Weighted Anderson clusters for the spin-(1, ½) Heisenberg cross-coupled ladder

Each cell n ∈ ℤ has spins aₙ and bₙ of lengths 1 and ½ (ħ = 1), and

H = Σₙ [−aₙ·aₙ₊₁ − bₙ·bₙ₊₁ + aₙ·bₙ + 0.5 (aₙ·bₙ₊₁ + bₙ·aₙ₊₁)].

Bound the ground-state energy per cell, e, by sharing each coupling among its copies in a finite cluster, equally and then optimally.

Gaps and percentage ranges come from the printed, rounded bounds, and the ranges are rounded outwards (lower ends down, upper ends up).

If the translates of K add up to H, then e is at least K's lowest level. All bounds are verified and rounded outwards. On the consecutive sites a₁, b₁, a₂, b₂ (written a₁…b₂), equal shares give

K = −a₁·a₂ − b₁·b₂ + (1/2) (a₁·b₁ + a₂·b₂ + a₁·b₂ + b₁·a₂).

For total spin 1, with a₁ + b₁ and a₁ + b₁ + a₂ of lengths (½, ½), (3/2, ½), (½, 3/2) or (3/2, 3/2), the matrix is [[13/12, √2/3, −√2/6, −√10/6], [√2/3, 17/12, 1/6, √5/6], [−√2/6, 1/6, −25/12, 2√5/3], [−√10/6, √5/6, 2√5/3, 7/12]]. The sectors of K begin at −0.25 for total spin 0 (2 multiplets), −2.75 for 1 (4), −1.75 for 2 (3) and −0.25 for 3 (1). So e ≥ −2.75.

On a₁…a₃, equal shares give

K = −(1/2) (a₁·a₂ + a₂·a₃) − b₁·b₂ + (1/2) (a₁·b₁ + a₂·b₂ + a₁·b₂) + (1/4) (b₁·a₂ + b₂·a₃).

The sectors of K begin at −1.247 for total spin 0 (4 multiplets), −1.887 for 1 (9), −2.637 for 2 (8), −1.693 for 3 (4) and −0.25 for 4 (1). So e ≥ −2.637.

The lowest multiplet has ⟨a₁·a₂⟩ = 0.987 and ⟨a₂·a₃⟩ = 0.976; ⟨a₁·b₁⟩ = −0.80 and ⟨a₂·b₂⟩ = −0.69; ⟨b₁·a₂⟩ = −0.64 and ⟨b₂·a₃⟩ = −0.55. To first order, moving part of a positive coupling to a copy with a higher mean, or of a negative coupling to a copy with a lower mean, raises the level, though the joint optimum need not follow this for every copy. Optimizing and rounding gives

K = −1.2 a₁·a₂ + 0.2 a₂·a₃ − b₁·b₂ + 0.1 a₁·b₁ + 0.9 a₂·b₂ + 0.5 a₁·b₂ − 0.1 b₁·a₂ + 0.6 b₂·a₃.

The sectors of K begin at −2.519 for total spin 0, −2.6005 for 1, −2.6002 for 2, −2.261 for 3 and −0.25 for 4. So e ≥ −2.601. This cluster's −2.600 in the table below uses the shares before rounding.

Matrix-product states of bond dimension χ give e ≤ −2.427 (χ = 2), −2.509 (χ = 4) and −2.520 (χ = 8 to 48). For 9 of the 14 clusters tried, picked by their results, the table has the lower bound with equal shares, that level's total spin, and the bound with optimized shares. A gap is the distance to −2.520 as a fraction of |e| ≈ 2.520.

cluster | spins | states | equal shares | total spin | gap | optimized | gap | time
a₁…b₂ | 4 | 36 | −2.75 | 1 | 9.1% | −2.75 | 9.1% | 0.01 s
a₁…a₃ | 5 | 108 | −2.637 | 2 | 4.6% | −2.600 | 3.2% | 0.03 s
a₁…b₃ | 6 | 216 | −2.632 | 3/2 | 4.4% | −2.600 | 3.2% | 0.06 s
a₁…a₄ | 7 | 648 | −2.588 | 5/2 | 2.7% | −2.561 | 1.6% | 0.2 s
a₁…b₄ | 8 | 1296 | −2.595 | 2 | 3.0% | −2.560 | 1.6% | 0.5 s
b₁…b₅ | 9 | 2592 | −2.606 | 3/2 | 3.4% | −2.560 | 1.6% | 7 s
a₁…a₅ | 9 | 3888 | −2.569 | 3 | 1.9% | −2.548 | 1.1% | 1 s
a₁…b₅ | 10 | 7776 | −2.577 | 5/2 | 2.3% | −2.546 | 1.0% | 4 s
b₁…b₆ | 11 | 15552 | −2.586 | 2 | 2.6% | −2.546 | 1.0% | 14 s

So −2.546 ≤ e ≤ −2.520. The lower bound comes from the row a₁…b₅, whose shares are listed below. Optimized, a₁…a₄ already beats the −2.569 of nine spins with equal shares. On a₁…b₄ optimizing gains 0.035. With the rest kept equal, reweighting aₙ·aₙ₊₁ and bₙ·bₙ₊₁ alone recovers 6% of the unrounded gain; aₙ·bₙ alone, 33%; aₙ·bₙ₊₁ and bₙ·aₙ₊₁ alone, 7% (separate gains need not add up).

On a₁…b₅, the rounded shares below, listed from left to right, prove e ≥ −2.546. At the optimum, some state of the lowest level gives all copies of a term one mean. The means are uncertified.

term | copies' means at equal shares | new shares | common mean at the optimum | trial state
aₙ·aₙ₊₁ | 0.98, 0.97, 0.97, 0.98 | −0.38, −0.12, −0.13, −0.37 | 0.977 | 0.966
bₙ·bₙ₊₁ | 0.24, 0.23, 0.23, 0.24 | 0.15, −0.64, −0.66, 0.15 | 0.236 | 0.233
aₙ·bₙ | −0.80, −0.71, −0.71, −0.71, −0.80 | 0.05, 0.23, 0.44, 0.23, 0.05 | −0.730 | −0.733
aₙ·bₙ₊₁ | −0.65, −0.60, −0.59, −0.64 | 0.1, 0.31, 0.07, 0.02 | −0.602 | −0.589
bₙ·aₙ₊₁ | −0.64, −0.59, −0.60, −0.65 | 0.02, 0.07, 0.3, 0.11 | −0.602 | −0.589

The classical energy is −2.25, so fluctuations deepen it by 12.0 to 13.2%. Linear spin-wave theory gives −2.4985, above [−2.546, −2.520].

With coupling J on aₙ·bₙ₊₁ and bₙ·aₙ₊₁, the cluster a₁…a₃ has these rounded best shares. The upper bounds use χ ≤ 16.

J | equal-share bound | shares of aₙ·aₙ₊₁ | aₙ·bₙ | bₙ·aₙ₊₁ | e ≥ | e ≤
0.25 | −2.317 | −1.15, 0.15 | 0.2, 0.8 | −0.2, 0.45 | −2.292 | −2.232
0.75 | −2.974 | −1.25, 0.25 | 0, 1 | 0, 0.75 | −2.925 | −2.820
1 | −3.323 | −0.5, −0.5 | 0, 1 | 0, 1 | −3.25 | −3.130
1.5 | −4.048 | −1.4, 0.4 | −0.1, 1.1 | 0.1, 1.4 | −3.928 | −3.769